Choosing moments to bound the energy of a 12-site piece of the triangular lattice in the attractive Hubbard model

The sites, with one orbital each, lie on a triangular grid:

     1
   2   3       4   5
 6   7   8   9  10
              11  12

The 19 nearest-neighbour bonds are 1–2–3, 4–5, 6–7–…–12, 1–3, 2–6, 2–7, 3–7, 3–8, 4–9, 4–10, 5–10, 9–11 and 10–12. The Hamiltonian is H = −t Σ hᵢⱼ + U Σ nᵢ↑nᵢ↓, where hᵢⱼ = Σσ (c†ᵢσ cⱼσ + h.c.) hops along a bond. Here t = 1 and U = −6, so energies are in units of t.

E₀ is the lowest energy of this finite lattice model with 12 electrons. Which of nine families of constraints raise a lower bound on it most?

Bounds are rounded outwards (lower ones down, upper ones up). Unless stated otherwise, gaps and percentages come from the printed numbers.

The one-electron levels are −3.401, −3.130, −1, −0.942, −0.618, 0.066, 1, 1.183, 1.503, 1.573, 1.618 and 2.147, so 12 free electrons close a shell below a gap of 0.934, at a total of −18.05. With the interaction, the best determinant found gives E₀ ≤ −41.121, and a Lanczos vector of spin 0 over 853,776 determinants gives E₀ ≤ −43.048. Their difference, 1.927, serves as the correlation energy.

A ground state makes the matrix ⟨A†B⟩ positive semidefinite for A, B in any list of operators, and has ⟨A†(Σnᵢ − 12)⟩ = 0, so the least ⟨H⟩ under these conditions is a lower bound. The first list has 1, cᵢσ, nᵢ, nᵢ↑nᵢ↓, cᵢ↑cᵢ↓, the spins Sᵢ and their adjoints. Averaging over spin rotations and the four permutations of the sites that preserve H leaves 250 unknown moments, and the bound is −54.050, which up to rounding is the free value plus U for six pairs. No state has the optimal moments found. They make site 10 empty, single and double with probabilities p₀ = 0.643, p₁ = 0.000 and p₂ = 0.357, for which Cauchy–Schwarz limits √(⟨h₄,₁₀⟩² + ⟨h₅,₁₀⟩² + ⟨h₉,₁₀⟩² + ⟨h₁₀,₁₁⟩² + ⟨h₁₀,₁₂⟩²) to √(8p₁)(√p₀ + √p₂) = 0.00, yet they have √(0.830² + 1.021² + 0.438² + 0.830² + 1.021²) = 1.91.

At site 4 the equations of motion are
  [c₄↑, H] = −c₅↑ − c₉↑ − c₁₀↑ − 6n₄↓c₄↑,
  [n₄↓c₄↑, H] = −6n₄↓c₄↑ − (n₄↓c₅↑ − S⁻₄c₅↓ + c†₅↓c₄↑c₄↓) − (n₄↓c₉↑ − S⁻₄c₉↓ + c†₉↓c₄↑c₄↓) − (n₄↓c₁₀↑ − S⁻₄c₁₀↓ + c†₁₀↓c₄↑c₄↓).
They suggest some of these nine candidates, each taken together with adjoints, spin-rotated images and i ↔ j:
- Hubbard operators: nᵢ↓cᵢ↑ on the 12 sites
- bond hops: c†ᵢσ cⱼσ′ on the 19 bonds
- charge-dressed electrons: nᵢcⱼ↑ on the 19 bonds
- pair-dressed holes: c†ⱼ↓cᵢ↑cᵢ↓ on the 19 bonds
- spin-3/2 operators: S⁺ᵢcⱼ↓ on the 19 bonds
- exchange operators: Sᵢ·Sⱼ on the 19 bonds
- distant spin dressings: Sᶻᵢcₖ↑ + S⁻ᵢcₖ↓ on the 17 pairs i, k two bonds apart
- distant hops: c†ᵢσ cₖσ′ on the 17 pairs i, k two bonds apart
- three-site density matrices: ρ ⪰ 0 on the 31 connected triples

Each round tries every candidate left. The table gives the share of the remaining gap that it closes, and the best is kept. A row ends when its family is kept, and too large means over 3500 moments. We stop after six rounds. Figures for sets whose bounds aren't printed use unrounded values.

candidate | round 1 | round 2 | round 3 | round 4 | round 5 | round 6
Hubbard operators | 85%
bond hops | 83% | 7% | 9% | 1% | 4%
charge-dressed electrons | 0% | 51%
pair-dressed holes | 0% | 23% | 49%
spin-3/2 operators | 0% | 0% | 0% | 0% | 1% | 1%
exchange operators | 0% | 0% | 0% | 0% | 0.1% | 0.1%
distant spin dressings | 16% | 3% | 7% | 7% | too large | too large
distant hops | 14% | 0% | <0.1% | 1% | 0.1% | 4%
three-site density matrices | 79% | 40% | 21% | 13%

round | added | moments | largest block | seconds for the kept set | E₀ ≥ | gap/correlation energy
1 | Hubbard operators | 348 | 16 | 0.09 | −44.666 | 84%
2 | charge-dressed electrons | 891 | 37 | 0.9 | −43.848 | 42%
3 | pair-dressed holes | 1785 | 58 | 2.2 | −43.456 | 21%
4 | three-site density matrices | 2530 | 58 | 7.4 | −43.404 | 18%
5 | bond hops | 2842 | 58 | 9.8 | −43.391 | 18%
6 | distant hops | 3413 | 58 | 16 | −43.376 | 17%

The charge-dressed electrons work together with the Hubbard operators: they raise the bound by under 0.001 in round 1, but by 0.818 in round 2. Once the Hubbard operators are in, the gain from bond hops falls from 9.156 to 0.115. Leaving one family out of the final set multiplies its gap by 1.79 (Hubbard operators), 1.51 (charge-dressed electrons), 1.45 (pair-dressed holes), 1.11 (three-site density matrices), 1.08 (bond hops) and 1.05 (distant hops).

Here are some uncertified moments of the optima found, beside the symmetry-averaged trial state's. Spin correlations are left out where the energy needn't fix them yet.

moment | round 1 | round 2 | round 6 | trial state
⟨n₁⟩ | 1.199 | 1.290 | 1.344 | 1.392
⟨n₂⟩ | 0.826 | 0.671 | 0.690 | 0.634
⟨n₃⟩ | 0.857 | 0.743 | 0.756 | 0.700
⟨n₄⟩ | 0.931 | 0.893 | 0.799 | 0.703
⟨n₅⟩ | 1.138 | 1.339 | 1.279 | 1.377
⟨n₈⟩ | 1.142 | 1.145 | 1.183 | 1.212
⟨n₉⟩ | 1.030 | 1.071 | 1.167 | 1.268
⟨n₁↑n₁↓⟩ | 0.547 | 0.587 | 0.613 | 0.635
⟨n₂↑n₂↓⟩ | 0.333 | 0.246 | 0.257 | 0.228
⟨n₃↑n₃↓⟩ | 0.351 | 0.281 | 0.288 | 0.258
⟨n₄↑n₄↓⟩ | 0.400 | 0.377 | 0.324 | 0.276
⟨n₅↑n₅↓⟩ | 0.518 | 0.619 | 0.582 | 0.630
⟨n₈↑n₈↓⟩ | 0.500 | 0.495 | 0.513 | 0.528
⟨n₉↑n₉↓⟩ | 0.438 | 0.445 | 0.496 | 0.549
⟨h₁₂⟩ | 0.788 | 0.776 | 0.750 | 0.763
⟨h₁₃⟩ | 0.794 | 0.755 | 0.734 | 0.726
⟨h₂₃⟩ | 0.595 | 0.596 | 0.554 | 0.526
⟨h₃₇⟩ | 0.599 | 0.655 | 0.612 | 0.592
⟨h₃₈⟩ | 0.737 | 0.744 | 0.739 | 0.766
⟨h₄₅⟩ | 0.854 | 0.696 | 0.813 | 0.822
⟨h₄₉⟩ | 0.674 | 0.740 | 0.663 | 0.650
⟨S₁·S₂⟩ | – | – | −0.039 | −0.040
⟨S₁·S₃⟩ | – | – | −0.038 | −0.038
⟨S₂·S₃⟩ | – | – | −0.026 | −0.024
⟨S₃·S₇⟩ | – | – | −0.029 | −0.029
⟨S₃·S₈⟩ | – | – | −0.038 | −0.039
⟨S₄·S₅⟩ | – | – | −0.044 | −0.044

With the multipliers checked in interval arithmetic, the families kept give −43.376 ≤ E₀ ≤ −43.048. For other values of U, here is the bracket with the first list and Hubbard operators, and the share of it that one more family closes.

U | −8 | −2 | 1 | 2 | 4 | 8 | 16
E₀ ≤ | −53.540 | −24.958 | −15.148 | −12.598 | −8.576 | −4.675 | −2.410
E₀ ≥ | −55.272 | −25.485 | −15.338 | −13.281 | −10.434 | −7.214 | −4.318
bond hops | 7% | 6% | 7% | 14% | 17% | 19% | 20%
charge-dressed electrons | 53% | 47% | 38% | 31% | 22% | 18% | 16%
pair-dressed holes | 24% | 20% | 14% | 11% | 8% | 6% | 5%
spin-3/2 operators | 0% | 0% | 0% | 0% | 0% | 0% | 0%
exchange operators | 0% | 0% | 0% | 0% | 0% | 0% | 0%
distant spin dressings | 2% | 15% | 27% | 24% | 18% | 14% | 9%
distant hops | 0% | 0% | 0% | 0% | 0% | 0% | 0%
three-site density matrices | 43% | 37% | 36% | 44% | 45% | 48% | 54%